Local energies of the spin-(½, 3/2) Heisenberg chain

Each cell n ∈ ℤ has spins aₙ and bₙ of lengths ½ and 3/2 (ħ = 1), and

H = Σₙ [aₙ·bₙ + bₙ·aₙ₊₁].

Bound the ground-state energy per cell, e, by Barta's inequality with Jastrow functions.

Bounds are rounded outwards (lower ones down, upper ones and ⟨H⟩ up). Gaps come from the printed bounds.

Turning every aₙ by π about z leaves no positive off-diagonal element. The ground state is then nonnegative, so for any ψ > 0, e is an average of the local energy Hψ/ψ per cell over configurations, and at least its minimum. For spins of length s and z component m, put ψ = φ Π √binomial(2s, s + m). A step from m to m ± 1 then contributes s ∓ m in place of a square root. A pattern lists the sites in the order a₁, b₁, a₂, … and repeats. Single and double arrows are m = ±½ and ±3/2.

For φ = 1 the local energy is 1.5 on ↑⇑, −0.5 on ↑↑, −2.5 on ↑↓, −4.5 on ↑⇓ and −3.5 on ↑↓↑⇓, and a search of all patterns finds nothing lower than −4.5.

For φ = Πₙ u^((bᶻₙ)²), lowering aᶻₙ and raising bᶻₙ multiplies φ by u^(2bᶻₙ + 1); lowering bᶻₙ and raising aᶻₙ₊₁, by u^(−2bᶻₙ + 1) (with the values before the move).

pattern | local energy | at u = 5/3
↑⇑ | 1.5 | 1.5000
↑↑ | 0.5 − u² | −2.2778
↑↓ | −2.5 | −2.5000
↑⇓ | −1.5 − 3u⁻² | −2.5800
↑↓↑⇓ | −2 − 1.5u⁻² | −2.5400

Each piece of the local energy depends on at most two consecutive spins, so a configuration is a path through overlapping words, and the lowest is a cycle. The table shows a few, including the lowest from a search of them all, the pattern ↑⇓, so e ≥ −2.58.

For φ = Πₙ u^(2 (aᶻₙbᶻₙ + bᶻₙaᶻₙ₊₁)) v^(2 aᶻₙaᶻₙ₊₁) w^((bᶻₙ)²) t^(2 bᶻₙbᶻₙ₊₁), lowering aᶻₙ and raising bᶻₙ multiplies φ by u^(−2bᶻₙ₋₁ − 2bᶻₙ + 2aᶻₙ₊₁ − 1) v^(−2aᶻₙ₋₁ − 2aᶻₙ₊₁) w^(2bᶻₙ + 1) t^(2bᶻₙ₋₁ + 2bᶻₙ₊₁); lowering bᶻₙ and raising aᶻₙ₊₁, by u^(−2aᶻₙ + 2bᶻₙ + 2bᶻₙ₊₁ − 1) v^(2aᶻₙ + 2aᶻₙ₊₂) w^(−2bᶻₙ + 1) t^(−2bᶻₙ₋₁ − 2bᶻₙ₊₁).

pattern | local energy | at u = 17/21, v = 21/23, w = 19/17, t = 25/24
↑⇑ | 1.5 | 1.5000
↑↑ | 0.5 − u⁻²v⁻²w²t² | −1.9810
↑↓ | −0.5 − 2u²v⁻²t⁻² | −1.9489
↑⇓ | −1.5 − 3u⁶v⁻²w⁻²t⁻⁶ | −2.1346
↑↑↓↓ | −u⁻²v²t² − 0.5u⁻²v²w²t⁻² | −2.1126
↑↓↓↓↑⇓ | −0.5 − (1/3)u⁻⁴v²w²t⁴ − (2/3)u²t⁻⁴ − u⁴w⁻²t⁻² | −2.1395
↑⇑↑↓↓⇑↓↓ | −0.5u⁻⁴t⁶ − 0.25w²t⁻⁶ − 0.75u²w⁻²t² | −2.1588
↑↓↓↓↓↓↑⇓ | −0.25 − 0.25(u⁻⁴w²t⁴ + u⁻²w²t²) − 0.5u²t⁻⁴ − 0.75u⁴w⁻²t⁻² | −2.1391

With words of six spins, the search finds no cycle below the pattern ↑⇑↑↓↓⇑↓↓, so e ≥ −2.1588.

A matrix-product state of bond dimension 32 gives e ≤ −1.96723. Each row below optimizes one factor for every product of z components of its type and of even degree. Distances count places in the order above. The factors printed above were simplified, so a row of the same type can do better. A gap is the distance to −1.96723 as a fraction of |e| ≈ 1.96723.

products | factors | e ≥ | gap | some lowest patterns | ⟨H⟩ in ψ | time
one site | 1 | −2.50001 | 27% | ↓⇑, ↓↓ | −0.99999 | 0.01 s
pairs, distance ≤ 1 | 3 | −2.316 | 18% | ↓⇑, ↑↑↓↓, ↑↓↓↑ | −1.911 | 0.01 s
pairs, distance ≤ 2 | 5 | −2.136 | 8.6% | ↑⇓, ↓⇑, ↑↑↓↓ | −1.901 | 0.03 s
pairs, distance ≤ 3 | 7 | −2.130 | 8.3% | ↑⇓, ↓⇑, ↑↓↓↓↑⇓ | −1.944 | 0.06 s
pairs, distance ≤ 4 | 9 | −2.099 | 6.7% | ↑⇓, ↓⇑, ↑↑↓↓ | not computed | 0.5 s
degree ≤ 4, distance ≤ 2 | 13 | −2.052 | 4.3% | ↑↓, ↑⇓, ↓⇑ | −1.944 | 0.2 s
degree ≤ 4, distance ≤ 3 | 25 | −2.020 | 2.7% | ↑⇓, ↓⇑, ↑↓↑⇓ | −1.957 | 1 s

So local energies and that state give −2.020 ≤ e ≤ −1.96723. The lower bound comes from the optimized factors of the row “degree ≤ 4, distance ≤ 3”, by a separate certificate that is not printed. For comparison, locally translation-invariant density matrices on eight spins give e ≥ −1.96795 (2 s), a gap of 0.00072, which is 73 times narrower than the 0.05277 of local energies. Altogether, with those density matrices, −1.96795 ≤ e ≤ −1.96723.